CH₃ torsion in 2-methyl-1,3,4-thiadiazole: the A–E splitting

The CH₃ group of 2-methyl-1,3,4-thiadiazole (SMILES Cc1nncs1) turns about its C–C bond. In cm⁻¹, on 2π-periodic functions,

H = −5.43 d²/dφ² + V, V = 188(1 − cos 3φ)/2 − 6(1 − cos 6φ)/2.

V was fitted to MP2/def2-TZVP energies along a relaxed scan, and F = 5.43 comes from the reduced moment of inertia; the rounded numbers define H.

H mixes the waves exp(imφ) only within a class of m modulo 3. Let E_A and E_E be the lowest levels for m ≡ 0 and m ≡ 1, and bound δ = E_E − E_A. All claims are about this model, not about experiment.

Bounds, including derived ones, are rounded outwards (lower ones down, upper ones up). Widths, ratios and the difference of two Ritz values come from the printed numbers.

With c = cos 3φ, V = 88 − 94c + 6c² ≥ 0. The positive function exp(bc) has local energy Hψ/ψ = V + 48.87(bc − b²(1 − c²)). At b = 0.8 that is 56.7232 − 54.904c + 37.2768c², least at c = 0.736, so by Barta's inequality both levels are at least 36.50.

In plane waves the diagonal is 5.43m² + 91, and m is coupled to m ± 3 by −47 and to m ± 6 by 1.5. For E_E keep the 3 waves m = −2, 1, 4, whose diagonal entries are 112.72, 96.43, 177.88. The lowest eigenvector of this block is about (0.554, 0.786, 0.275), and gives E_E ≤ 46.82.

Since V ≥ 0 and E_E ≤ 46.9, on the omitted waves H − E_E is at least the diagonal matrix 5.43m² − 46.9, which is 88.85 at m = −5, 219.17 at m = 7, 300.62 at m = −8 and 496.1 at m = 10, and larger beyond. Eliminating them (a Schur complement) therefore takes at most Σₘ H_am H_mb/(5.43m² − 46.9) from the block, as a matrix in a and b. The corners lose 47²/88.85 + 1.5²/300.62 = 24.870 at m = −2 and 47²/219.17 + 1.5²/496.1 = 10.083 at m = 4; the off-diagonal entries beside them lose −0.793 and −0.322, and the diagonal loses 0.0356 at m = 1. With 37.87 subtracted from its diagonal, the lowered block has the positive pivots 49.98, 15.81, 0.11. So E_E ≥ 37.87.

Keeping more waves of least |m| in each class gives:

waves | E_A | E_E | δ | width/final δ | time
1 | ≤ 91.0 | ≤ 96.5 | no bound | – | 2 ms
3 | [40.63, 45.11] | [37.87, 46.82] | [−8, 7] | 65 | 9 ms
5 | [42.388, 42.433] | [42.60, 42.73] | [0.16, 0.35] | 0.82 | 20 ms
7 | [42.397174, 42.397255] | [42.62961, 42.63004] | [0.23235, 0.23287] | 0.0022 | 40 ms
9 | [42.3971835, 42.3971836] | [42.6296674, 42.6296676] | [0.2324838, 0.2324841] | 1.3×10⁻⁶ | 50 ms

With 1 wave the omitted floor, 48.87 at |m| = 3, is not above the rounded upper bound 91, so E_A has no Schur bound. Barta's bound misses E_A by 5.9, or 25 times δ, and the Schur bound overtakes it with 3 waves. The two levels' brackets separate with 5 waves. The difference of two Ritz values is no bound: with 3 waves it is 1.7. For 2-methyl-1,3,4-thiadiazole the splitting is 6.9696 to 6.9697 GHz, 0.0428 of the free rotor's value 5.43 cm⁻¹.

Changing one thing at a time:

change | waves | E_A | δ | lower end/0.2324838
CD₃ (F = 2.81) | 11 | [31.126, 31.127] | [0.01018, 0.01019] | 0.0438
CT₃ (F = 1.94) | 13 | [26.039, 26.040] | [0.001069, 0.001070] | 0.00460
cos 6φ term dropped | 9 | [44.475, 44.476] | [0.220230, 0.220235] | 0.947
coefficient 188 lowered to 160 | 9 | [38.464, 38.465] | [0.3717, 0.3718] | 1.60
coefficient 188 raised to 220 | 9 | [46.499, 46.500] | [0.1396, 0.1397] | 0.600

Without the term in cos 6φ H is Mathieu's operator with q = 188/48.87 ≈ 3.84694. The deep-well formula 293.22·√(2/π)·q^(3/4)·exp(−4√q) gives 0.2516, which is 1.14 times the certified 0.220230.

Gaps and ratios use the printed bounds unless stated. Intermediate decimals and uncertified values are each rounded from full precision. The final splitting is the row with 9 waves.